Temple's bound with a proved gap for a square antiprism in the Hubbard model

The eight sites have one orbital each, and the 16 bonds are 1–2–…–8, 1–3, 1–7, 1–8, 2–4, 2–8, 3–5, 4–6, 5–7 and 6–8. The Hamiltonian is H = −t Σ hᵢⱼ + U Σ nᵢ↑nᵢ↓, where hᵢⱼ = Σσ (c†ᵢσ cⱼσ + h.c.) hops along a bond. Here t = 1 and U = 1.5, so energies are in units of t.

With seven electrons and total spin 1/2, this finite lattice model has 2,352 multiplets, with energies E₀ ≤ E₁ ≤ …. We bound E₀ from both sides, using only products of the Hamiltonian with vectors.

Bounds are rounded outwards: lower ones (including Temple's ρ) down, and upper ones (the mean energies) up. Differences and percentages come from the printed numbers.

Temple's inequality says that a state with mean energy m and variance σ² gives E₀ ≥ m − σ²/(ρ − m), provided that m < ρ ≤ E₁. It follows from ⟨(H − E₀)(H − ρ)⟩ ≥ 0. A Ritz value for E₁ is an upper bound, so it can't serve as ρ. But the repulsion is positive, so no level Eⱼ falls as U grows, and at U = 0 all are known. The one-electron levels are −4, −1.4142 (twice), 0, 1.4142 (twice) and 2 (twice). Listing their occupations from the lowest up, the free doublets begin:

level | occupations | energy
E₀ | 2221 | −13.6568
E₁–E₄ | 22201, 222001, 2212, … | −12.2426
E₅–E₆ | 2220001, 22200001 | −11.6568
E₇–E₁₄ | 22111, 221101, 21211, … | −10.8284

The free E₁ gives ρ = −12.243, but at U = 1.5 the best trial state has m = −11.581915, which is above it. So start from E₇ ≥ −10.829 and raise U in steps, with the start and the steps planned from the numerical low spectrum up to the final U. Eⱼ ≥ x means that at most j levels lie below x, so finding i of them in a window under x leaves at most j − i below the window, there and at all larger U. Residuals verify each value to 10⁻⁴ (0.05 s in all, without the planning).

U | known | eigenvalues found below that | conclusion
0.55 | E₇ ≥ −10.829 | −10.8755, −10.8755 | E₅ ≥ −10.876
0.95 | E₅ ≥ −10.876 | −10.9129, −10.9129, −10.9159, −10.9159 | E₁ ≥ −10.916

So ρ = −10.916 is valid at U = 1.5, whereas such a chain from E₅ is estimated to end near −11.73. The trial states are Lanczos vectors grown from the free ground doublet, which has Σ⟨nᵢ↑nᵢ↓⟩ = 8×0.1875 = 1.5000, and so m ≈ −13.6568 + 1.5×1.5000. The tridiagonal matrix begins with −11.41, −3.99, −1.55, 1.54, 2.14 on its diagonal and 1.09, 2.58, 3.82, 4.54 beside it. Lehmann's bound is Temple's for the vector of the same Krylov space that makes it highest. Widths are shares of the 0.176 that m gains in all.

Lanczos steps | m ≥ E₀ | σ² | ρ − m | Temple | width | Lehmann | width
0 | −11.406 | 1.195 | 0.490 | −13.85 | 1389% | −13.85 | 1389%
1 | −11.564 | 0.136 | 0.648 | −11.78 | 123% | −11.76 | 111%
2 | −11.579 | 0.0235 | 0.663 | −11.615 | 20% | −11.609 | 17%
3 | −11.58157 | 0.00363 | 0.66557 | −11.5871 | 3.1% | −11.5862 | 2.6%
4 | −11.58187 | 0.000454 | 0.66587 | −11.58256 | 0.39% | −11.58247 | 0.34%
6 | −11.581915 | 0.000012 | 0.665915 | −11.581934 | 0.011% | −11.581931 | 0.0091%

Taking E₀ ≈ −11.581915, after one step the upper bound is off by 0.018 and Temple's by 0.20. The inequality allows the admixed states to sit at ρ, 0.666 above E₀, while their typical excitation energy σ²/(m − E₀) is 0.136/0.018 ≈ 7.6. The numerical E₁ ≈ −10.237 in place of ρ would narrow Temple's last bracket by a factor of 2.02. Temple's last bound is −11.581934, and Lehmann's best gives −11.581931 ≤ E₀ ≤ −11.581915. This doublet is nondegenerate, with the next at least 0.665915 higher.